H at 3 bohr from a hard wall, in an electric field of 0.8: a lower bound from the local energy, built term by term

An electron moves at distance r from a nucleus of charge 1 fixed at the origin. An electric field of 0.8 is parallel to z. A hard wall confines it to z ≥ −3. E is the ground-state energy. In atomic units
  H = −∇²/2 + V, with V = 4z/5 − 1/r.
A large variational calculation gives E ≈ −1.144244 (computed). The task is to prove a lower bound without a basis set.

The configurations are |z| ≤ r with z ≥ −3. The lowest state is unique and has no nodes, so it is a function of r and z. With Δ = ∇²,
  |∇r|² = 1, |∇z|² = 1, ∇r·∇z = z/r, Δr = 2/r, Δz = 0.

The local energy of φ = exp(−S) is
  W = Hφ/φ = V + ΔS/2 − |∇S|²/2.
For any state ψ of this form, integration by parts gives ⟨ψ|H − W|ψ⟩ = ∫|∇ψ − ψ∇φ/φ|²/2 ≥ 0, so E ≥ inf W (Barta's inequality). Here S must be finite inside the region. It may have cusps, but no kink across a surface, which would add a delta function to W. W is concave in the coefficients of S, so optimizing them is a convex problem with one constraint for each configuration, and only a few constraints are active. Adding a multiple of f to S changes W at the rate Δf/2 − ∇S·∇f. It can raise the best bound by at most its coefficient times the sum of these rates, weighted by the active constraints' Lagrange multipliers. Limits are for ε → 0⁺. Where W diverges, the constraint is that its leading coefficient is not negative, and the rates are those of that coefficient. The rates use the printed coefficients. Multipliers and optimized values are only computed. The multipliers add up to 1, apart from those where W diverges, and negligible ones are left out. “Proved” means that W ≥ the bound, with its denominators cleared, was verified rigorously for all configurations by Bernstein subdivision. Proved bounds are rounded down, and the gaps and their percentages come from the bounds and E as printed.

Start with S = αr + βz + γ ln(3 + z), for which
  W = (α − 1)/r − α²/2 + 4z/5 − γ/(2(3 + z)²) − (β + γ/(3 + z))²/2 − αz(β + γ/(3 + z))/r.
With γ = −1, β = 1.2 and α = 1.01, E ≥ −1.68 is proved, which leaves a gap of 0.54 to the computed E.
At the optimum, the active constraints are:
  (1) r = 1/ε + 1.8, z = −1.8 (far away, at 90° to +z): W → −α²/2 − β²/2 − 5βγ/6 − 25γ²/72 − 25γ/72 − 36/25, multiplier 0.84
  (2) r = 2.52, z = −2.52 (along −z): multiplier 0.16
  (3) r = ε, z = 0 (at the origin, at 90° to +z): εW → α − 1, multiplier 1.1
  (4) r = 3, z = ε − 3 (at the wall, along −z): ε²W → −γ²/2 − γ/2, multiplier 0.49
Constraint (1) lies on r = 1/ε − z, where
  W → −α²/2 + 4z/5 − γ/(2(3 + z)²) − (β + γ/(3 + z))²/2.

Each new term comes from a scan of simple ones, with constants sized from the variational wave function. Every candidate in turn is added, with all the coefficients roughly optimized, and one is picked by how much of the gap it closes, with a penalty for a long Δf. The other candidates shown are sampled afterwards, favouring those that gain, but leaving out any that beat it or nearly tie. Pairs of the candidates shown are tried too, though some may be skipped. A pair is kept only if it looks clearly better than those tried that include the term picked and have no tiny coefficient. The search also tries dropping a term that it added earlier, or changing any constant in it. These tries are reported only when they are adopted.

Round 1. About 40 candidates are tried for a term δf, including these:
  f = r², Δf = 6. It makes ε²W → −2δ² at r = 1/ε, z = 0, so δ = 0.
  f = 1/(3 + r + z), Δf = −2/(r(3 + r + z)²) + 4/(3 + r + z)³ + 4z/(r(3 + r + z)³).
  f = ln(1 + r − z), Δf = 2/(r(1 + r − z)²).
  f = z², Δf = 2. It makes ε²W → −2δ² at r = 1/ε, z = 1/ε, so δ = 0.
  f = r²/(3 + r), Δf = 6/(3 + r) − 6r/(3 + r)² + 2r²/(3 + r)³.
With all the coefficients optimized again:
  f | rates at (1), (2), (3), (4) | weighted sum | best δ | bound
  1/(3 + r + z) | 0, −0.044, −0.11, 0 | −0.13 | −1.7 | −1.59
  ln(1 + r − z) | 0, −0.62, 1, 0 | 1.0 | 0.49 | −1.39
  r²/(3 + r) | −1.0, −1.0, 0, 0 | −1 | −0.74 | −1.49
Keep ln(1 + r − z), so that S = αr + βz + γ ln(3 + z) + δ ln(1 + r − z).
With δ = 0.5, γ = −1, β = 1.38 and α = 0.53, E ≥ −1.4 is proved, which leaves a gap of 0.26.
At the optimum, the active constraints are:
  (1) r = 2.01, z = −2.01 (along −z): multiplier 0.623
  (2) r = 1/ε + 1.7, z = −1.7 (far away, at 90° to +z): W → −α²/2 − β²/2 − 10βγ/13 − 50γ²/169 − 50γ/169 − 34/25, multiplier 0.37
  (3) r = 0.07, z = −0.07 (along −z): multiplier 0.007
  (4) r = 3, z = ε − 3 (at the wall, along −z): ε²W → −γ²/2 − γ/2, multiplier 0.75
Constraint (1) lies on r = −z, where
  W = (1 − α)/z + 4z/5 − δ/(z(1 − 2z)) − 2δ/(1 − 2z)² − γ/(2(3 + z)²) − (α − β + 2δ/(1 − 2z) − γ/(3 + z))²/2.

Round 2. About 40 candidates are tried for a term ηf, including these:
  f = z/(20 + r²), Δf = 8r²z/(20 + r²)³ − 10z/(20 + r²)².
  f = r² − z², Δf = 4. It makes ε²W → −2η² at r = 1/ε, z = 0, so η = 0.
  f = 1/(3 + r + z).
  f = ln(5 + r² − z²), Δf = 20/(5 + r² − z²)².
  f = 1/(5 + z), Δf = 2/(5 + z)³.
  f = z³/(1 + r)², Δf = 6z/(1 + r)² − 16z³/(r(1 + r)³) + 6z³/(1 + r)⁴.
With all the coefficients optimized again:
  f | rates at (1), (2), (3), (4) | weighted sum | best η | bound
  z/(20 + r²) | 0.025, 0, 0.019, 0 | 0.016 | 25 | −1.341
  1/(3 + r + z) | −0.055, 0, −1.6, 0 | −0.045 | −0.32 | −1.373
  ln(5 + r² − z²) | 0.4, 0, 0.4, 0 | 0.25 | 0.042 | −1.377
  1/(5 + z) | −0.0028, 0.084, −0.0068, 0 | 0.029 | 6.8 | −1.254
  z³/(1 + r)² | 0.49, 0, −0.15, 0 | 0.30 | 0.030 | −1.379
Keep 1/(5 + z), so that S = αr + βz + γ ln(3 + z) + δ ln(1 + r − z) + η/(5 + z).
With η = 7, δ = 0.8, γ = −0.93, β = 2 and α = 0.36, E ≥ −1.258 is proved, which leaves a gap of 0.11.
At the optimum, the active constraints are:
  (1) r = 1.97, z = −1.97 (along −z): multiplier 0.58
  (2) r = 1/ε + 1.2, z = −1.2 (far away, at 90° to +z): multiplier 0.29
  (3) r = 0.37, z = −0.02 (at 93° to +z): multiplier 0.09
  (4) r = 2.77, z = −2.77 (along −z): multiplier 0.04

Round 3. About 40 candidates are tried for a term ζf, including these:
  f = z³/r², Δf = 6z/r² − 10z³/r⁴.
  f = ln(5 + r² − z²).
  f = r². It makes ε²W → −2ζ² at r = 1/ε, z = 0, so ζ = 0.
  f = z/(20 + r²).
With all the coefficients optimized again:
  f | rates at (1), (2), (3), (4) | weighted sum | best ζ | bound
  z³/r² | 1.4, 0, −0.44, 4.8 | 0.96 | 0.033 | −1.233
  ln(5 + r² − z²) | 0.4, 0, 0.24, 0.4 | 0.27 | 0.12 | −1.224
  z/(20 + r²) | 0.025, 0, −0.039, 0.079 | 0.014 | 9.8 | −1.215
Keep z/(20 + r²), so that S = αr + βz + γ ln(3 + z) + δ ln(1 + r − z) + η/(5 + z) + ζz/(20 + r²).
With ζ = 10, η = 5, δ = 1.1, γ = −0.97, β = 1.53 and α = 0.25, E ≥ −1.218 is proved, which leaves a gap of 0.074.
At the optimum, the active constraints are:
  (1) r = 2.9, z = −1.6 (at 123° to +z): multiplier 0.75
  (2) r = 0.54, z = −0.11 (at 102° to +z): multiplier 0.12
  (3) r = 2.7, z = −2.7 (along −z): multiplier 0.08
  (4) r = 2.07, z = −2.07 (along −z): multiplier 0.05

Round 4. About 35 candidates are tried for a term κf, including these:
  f = r²/(3 + r).
  f = z²/(1 + r)², Δf = 2/(1 + r)² − 12z²/(r(1 + r)³) + 6z²/(1 + r)⁴.
  f = z/(10 + r²), Δf = 8r²z/(10 + r²)³ − 10z/(10 + r²)².
One more from the sample is left out, because its weighted sum of rates is unreliable.
With all the coefficients optimized again:
  f | rates at (1), (2), (3), (4) | weighted sum | best κ | bound
  r²/(3 + r) | 0.108, 0.512, −1.90, 0.0535 | −0.0069 | no gain (meaning under about 1% of what is left to gain)
  z²/(1 + r)² | 0.083, 0.45, −0.46, −0.25 | 0.067 | 0.13 | −1.209
  z/(10 + r²) | −0.0054, −0.056, 0.058, 0.053 | −0.0035 | −7.9 | −1.198
Keep z/(10 + r²), so that S = αr + βz + γ ln(3 + z) + δ ln(1 + r − z) + η/(5 + z) + ζz/(20 + r²) + κz/(10 + r²).
With κ = −8, ζ = 32, η = 6, δ = 1.2, γ = −0.9, β = 1.306 and α = 0.266, E ≥ −1.199 is proved, which leaves a gap of 0.055.

In all, S = 0.266r + 1.306z − 0.9 ln(3 + z) + 1.2 ln(1 + r − z) + 6/(5 + z) + 32z/(20 + r²) − 8z/(10 + r²)
gives E ≥ −1.199. The gap is 10% of the first one. Optimized, all the terms give −1.198, and leaving out one that was added earlier would give:
  without ln(1 + r − z): −1.48
  without 1/(5 + z): −1.336
  without z/(20 + r²): −1.227